Adsorbed layer on the rectangular lattice, with a hard core, V₄, V₅, V₆ and V₇

The infinite rectangular lattice consists of the integer points (x, y), with metric R² = x² + 2y². Each site has an occupation n = 0 or 1, and H = Σ V nᵢnⱼ, counting each pair once, with couplings labelled by symmetry class. No two particles may form a pair of class 1, 2 or 3. The particles model adatoms on the hollow sites of an fcc(110) face, ignoring any lower symmetry of the substrate.

class | R² | example | pairs per site
1 | 1 | (0,0) to (1,0) | 1
2 | 2 | (0,0) to (0,1) | 1
3 | 3 | (0,0) to (1,1) | 2
4 | 4 | (0,0) to (2,0) | 1
5 | 6 | (0,0) to (2,1) | 2
6 | 8 | (0,0) to (0,2) | 1
7 | 9 | (0,0) to (1,2) | 2

Bound the least energy per site E₀ at each coverage θ from 0 to close packing, for (V₄, V₅, V₆, V₇) = (5, 1, 3, −2), (3, 1, 2, 1), (12, 6, 3, 4), (8, 5, 6, 7), (6, 2, 1, 1), (20, 17, 11, 9), (4, 3, 2, 1), (8, 3, 4, 4) and (5, 5, 4, 5).

With spatial averages θ = ⟨n⟩ and P = ⟨nᵢnⱼ⟩, the energy per site is E = V₄P₄ + 2V₅P₅ + V₆P₆ + 2V₇P₇. An inequality that holds in every state of a small cluster can be averaged over all the cluster's symmetry images. That makes it a linear constraint on these moments in any configuration, periodic or not. Below, a, b, c, … are the values on a cluster's sites, in order, and brackets give the classes of their pairs. Coexisting domains of two structures attain the chord between their points (θ, E). Kanamori's method proves a chord to be E₀ by writing E minus the chord as a sum of nonnegative terms.

For (5, 1, 3, −2), E = 5P₄ + 2P₅ + 3P₆ − 4P₇. A search of periodic cells suggests these structures, with moments (θ, P₄, P₅, P₆, P₇):
I: the empty lattice; (0, 0, 0, 0, 0); E = 0
II: particles only where 2x − y ≡ 0 mod 6 (6-site cell); (1/6, 0, 0, 0, 1/12); E = −1/3
III: particles only where 2x − y ≡ 0 mod 5 (5-site cell); (1/5, 0, 1/10, 0, 1/10); E = −1/5
IV: particles only where 2x + y ≡ 0 mod 4 (4-site cell); (1/4, 1/4, 0, 0, 1/4); E = 1/4

On the triangle a (0,0), b (2,0), c (1,2) [ab in class 4; ac, bc in 7], the integer N = a+b−c has ⟨N⟩ = θ and ⟨N²⟩ = 3θ + 2P₄ − 4P₇, so N(N−1) ≥ 0 gives L₁ = θ + P₄ − 2P₇ ≥ 0.
Chord I–II is exact, as E + 2θ = 2L₁ + 3P₄ + 2P₅ + 3P₆ ≥ 0.
On the 6-site cluster a (0,0), b (1,0), c (2,0), d (0,1), e (1,1), f (2,1) [ab, ad, ae, bc, bd, be, bf, ce, cf, de, ef excluded; ac, df in 4; af, cd in 5], N = a+b+c+d+e+f has ⟨N⟩ = 6θ and ⟨N²⟩ = 6θ + 4P₄ + 4P₅, so (N−1)(N−2) ≥ 0 gives L₂ = 1 − 6θ + 2P₄ + 2P₅ ≥ 0.
Chord II–III is exact, as E − (4θ − 1) = 2L₁ + L₂ + P₄ + 3P₆ ≥ 0.
On (0,0), (2,1), (1,2) [bc excluded; ab in 5; ac in 7], (b+c−a)(b+c−a−1) ≥ 0 gives L₃ = θ − P₅ − P₇ ≥ 0.
Chord III–IV is exact, as E − (9θ − 2) = L₁ + 2L₂ + 2L₃ + 3P₆ ≥ 0.
On the rectangle a (0,0), b (1,0), c (0,1), d (1,1) [all pairs excluded], only one particle fits, so L₄ = 1 − 4θ ≥ 0.
Also 1/4 − θ = (1/4)L₄, so IV is close-packed.

So at chemical potential μ the ground state has θ = 1/6 for −2 < μ < 4 and θ = 1/5 for 4 < μ < 9. A linear program at fixed θ also bounds E₀, starting from the range that the one-site moment leaves each term alone (Fréchet's inequalities). The table gives its bound at the θ of II, III and IV as larger clusters are admitted, and the worst gap there, relative to |E| = 1/3 of II.

θ | 1/6 | 1/5 | 1/4 | gap
each term alone (Fréchet) | −2/3 | −4/5 | −1 | 375%
plus L on ≤ 3 sites | −1/3 | −2/5 | −1/2 | 225%
plus L on ≤ 4 sites | −1/3 | −2/5 | −1/2 | 225%
plus L on ≤ 6 sites | −1/3 | −1/5 | 1/4 | 0

For (3, 1, 2, 1), E = 3P₄ + 2P₅ + 2P₆ + 2P₇. The candidates are:
I: θ = 0, E = 0
V: particles only at (0,0), with periods (2,2), (2,−2) (8-site cell); (1/8, 0, 0, 0, 0); E = 0
II: θ = 1/6, E = 1/6
III: θ = 1/5, E = 2/5
VI: particles only where x + 2y ≡ 0 mod 4 (4-site cell); (1/4, 0, 1/4, 1/4, 0); E = 1

Chord I–V is exact, as E = 3P₄ + 2P₅ + 2P₆ + 2P₇ ≥ 0.
On a (−1,0), b (0,0), c (1,0), d (2,0), e (−1,1), f (0,1), g (1,1), k (2,1), l (0,2), m (1,2), add these lines, whose means follow the arrows:
  −(b + c + e + f + g + k + l + m) → −8θ
  eg + fk → 2P₄
  bk + ce + em + kl → 4P₅
  bl + cm → 2P₆
  al + bm + cl + dm → 4P₇
  ek − ad → 0, in a further class 7′, with R² = 9
Over 43 allowed states the least sum is −1, so L₅ = 1 − 8θ + 2P₄ + 4P₅ + 2P₆ + 4P₇ ≥ 0.
Chord V–II is exact, as E − (4θ − 1/2) = (1/2)L₅ + 2P₄ + P₆ ≥ 0.
On a (0,0), b (1,0), c (0,1), d (1,1), e (2,1), f (0,2), g (1,2) [ab, ac, ad, bc, bd, be, cd, cf, cg, de, df, dg, eg, fg excluded; ce in 4; ae, ef in 5; af, bg in 6; ag, bf in 7], N = a+b+c+d+e+f+g has ⟨N⟩ = 7θ and ⟨N²⟩ = 7θ + 2P₄ + 4P₅ + 4P₆ + 4P₇, so (N−1)(N−2) ≥ 0 gives L₆ = 1 − 7θ + P₄ + 2P₅ + 2P₆ + 2P₇ ≥ 0.
Chord II–III is exact, as E − (7θ − 1) = L₆ + 2P₄ ≥ 0.
On a (0,0), b (1,0), c (0,1), d (1,1), e (0,2), f (1,2) [ab, ac, ad, bc, bd, cd, ce, cf, de, df, ef excluded; ae, bf in 6; af, be in 7], N = a+b+c+d+e+f has ⟨N⟩ = 6θ and ⟨N²⟩ = 6θ + 4P₆ + 4P₇, so (N−1)(N−2) ≥ 0 gives L₇ = 1 − 6θ + 2P₆ + 2P₇ ≥ 0.
Chord III–VI is exact, as E − (12θ − 2) = L₂ + L₇ + P₄ ≥ 0.
So θ = 1/8 for 0 < μ < 4, θ = 1/6 for 4 < μ < 7 and θ = 1/5 for 7 < μ < 12. At θ = 1/4 the linear program's bound, with Fréchet's inequalities always kept, drops from 1 to 3/4 without L₂ and 3/4 without L₇. No other single L matters there.

For (12, 6, 3, 4), E = 12P₄ + 12P₅ + 3P₆ + 8P₇. The candidates are:
I: θ = 0, E = 0
V: θ = 1/8, E = 0
VII: particles only where 2x + 3y ≡ 0 mod 6 (6-site cell); (1/6, 0, 0, 1/6, 0); E = 1/2
VI: θ = 1/4, E = 15/4

Chord I–V is exact, as E = 12P₄ + 12P₅ + 3P₆ + 8P₇ ≥ 0.
Chord V–VII is exact, as E − (12θ − 3/2) = (3/2)L₅ + 9P₄ + 6P₅ + 2P₇ ≥ 0.
On a (0,0), b (1,0), c (2,0), d (0,1), e (1,1), f (2,1), g (1,2) [ab, ad, ae, bc, bd, be, bf, ce, cf, de, dg, ef, eg, fg excluded; ac, df in 4; af, cd in 5; bg in 6; ag, cg in 7], N = a+b+c+d+e+f+g has ⟨N⟩ = 7θ and ⟨N²⟩ = 7θ + 4P₄ + 4P₅ + 2P₆ + 4P₇, so (N−1)(N−2) ≥ 0 gives L₈ = 1 − 7θ + 2P₄ + 2P₅ + P₆ + 2P₇ ≥ 0.
Chord VII–VI is exact, as E − (39θ − 6) = 3L₂ + 3L₈ + 2P₇ ≥ 0.
So θ = 1/8 for 0 < μ < 12 and θ = 1/6 for 12 < μ < 39. At θ = 1/4 the linear program's bound drops from 15/4 to 37/12 without L₂. No other single L matters there.

For (8, 5, 6, 7), E = 8P₄ + 10P₅ + 6P₆ + 14P₇. The candidates are:
I: θ = 0, E = 0
V: θ = 1/8, E = 0
VIII: particles only where x − 2y ≡ 0 mod 6 (6-site cell); (1/6, 0, 1/12, 0, 0); E = 5/6
IX: particles only at (0,0), with periods (2,0), (0,2) (4-site cell); (1/4, 1/4, 0, 1/4, 0); E = 7/2

Chord I–V is exact, as E = 8P₄ + 10P₅ + 6P₆ + 14P₇ ≥ 0.
Chord V–VIII is exact, as E − (20θ − 5/2) = (5/2)L₅ + 3P₄ + P₆ + 4P₇ ≥ 0.
Chord VIII–IX is exact, as E − (32θ − 9/2) = (1/2)L₅ + L₆ + 3L₈ + 4P₇ ≥ 0.
So θ = 1/8 for 0 < μ < 20 and θ = 1/6 for 20 < μ < 32.

For (6, 2, 1, 1), E = 6P₄ + 4P₅ + P₆ + 2P₇. The candidates are:
I: θ = 0, E = 0
V: θ = 1/8, E = 0
II: θ = 1/6, E = 1/6
VI: θ = 1/4, E = 5/4

Chord I–V is exact, as E = 6P₄ + 4P₅ + P₆ + 2P₇ ≥ 0.
Chord V–II is exact, as E − (4θ − 1/2) = (1/2)L₅ + 5P₄ + 2P₅ ≥ 0.
Chord II–VI is exact, as E − (13θ − 2) = L₂ + L₈ + 2P₄ ≥ 0.
So θ = 1/8 for 0 < μ < 4 and θ = 1/6 for 4 < μ < 13. At θ = 1/4 the linear program's bound drops from 5/4 to 1 without L₂. No other single L matters there.

For (20, 17, 11, 9), E = 20P₄ + 34P₅ + 11P₆ + 18P₇. The candidates are:
I: θ = 0, E = 0
V: θ = 1/8, E = 0
II: θ = 1/6, E = 3/2
IX: θ = 1/4, E = 31/4

Chord I–V is exact, as E = 20P₄ + 34P₅ + 11P₆ + 18P₇ ≥ 0.
Chord V–II is exact, as E − (36θ − 9/2) = (9/2)L₅ + 11P₄ + 16P₅ + 2P₆ ≥ 0.
Chord II–IX is exact, as E − (75θ − 11) = (11/2)L₂ + (7/2)L₅ + 2L₆ + 5P₅ ≥ 0.
So θ = 1/8 for 0 < μ < 36 and θ = 1/6 for 36 < μ < 75. At θ = 1/4 the linear program's bound drops from 31/4 to 29/4 without L₂. No other single L matters there.

For (4, 3, 2, 1), E = 4P₄ + 6P₅ + 2P₆ + 2P₇. The candidates are:
I: θ = 0, E = 0
V: θ = 1/8, E = 0
II: θ = 1/6, E = 1/6
IV: θ = 1/4, E = 3/2

Chord I–V is exact, as E = 4P₄ + 6P₅ + 2P₆ + 2P₇ ≥ 0.
Chord V–II is exact, as E − (4θ − 1/2) = (1/2)L₅ + 3P₄ + 4P₅ + P₆ ≥ 0.
Chord II–IV is exact, as E − (16θ − 5/2) = (3/2)L₂ + L₆ + P₅ ≥ 0.
So θ = 1/8 for 0 < μ < 4 and θ = 1/6 for 4 < μ < 16. At θ = 1/4 the linear program's bound drops from 3/2 to 9/8 without L₂. No other single L matters there.

For (8, 3, 4, 4), E = 8P₄ + 6P₅ + 4P₆ + 8P₇. The candidates are:
I: θ = 0, E = 0
V: θ = 1/8, E = 0
VIII: θ = 1/6, E = 1/2
VI: θ = 1/4, E = 5/2

Chord I–V is exact, as E = 8P₄ + 6P₅ + 4P₆ + 8P₇ ≥ 0.
Chord V–VIII is exact, as E − (12θ − 3/2) = (3/2)L₅ + 5P₄ + P₆ + 2P₇ ≥ 0.
Chord VIII–VI is exact, as E − (24θ − 7/2) = (1/2)L₇ + 3L₈ + 2P₄ + P₇ ≥ 0.
So θ = 1/8 for 0 < μ < 12 and θ = 1/6 for 12 < μ < 24.

For (5, 5, 4, 5), E = 5P₄ + 10P₅ + 4P₆ + 10P₇. The candidates are:
I: θ = 0, E = 0
V: θ = 1/8, E = 0
VII: θ = 1/6, E = 2/3
IX: θ = 1/4, E = 9/4

Chord I–V is exact, as E = 5P₄ + 10P₅ + 4P₆ + 10P₇ ≥ 0.
Chord V–VII is exact, as E − (16θ − 2) = 2L₅ + P₄ + 2P₅ + 2P₇ ≥ 0.
Chord VII–IX is exact, as E − (19θ − 5/2) = (1/2)L₂ + 2L₅ + P₅ + 2P₇ ≥ 0.
So θ = 1/8 for 0 < μ < 16 and θ = 1/6 for 16 < μ < 19.

The searches whose results were kept took 0.1 s, with candidate clusters and inequalities already listed.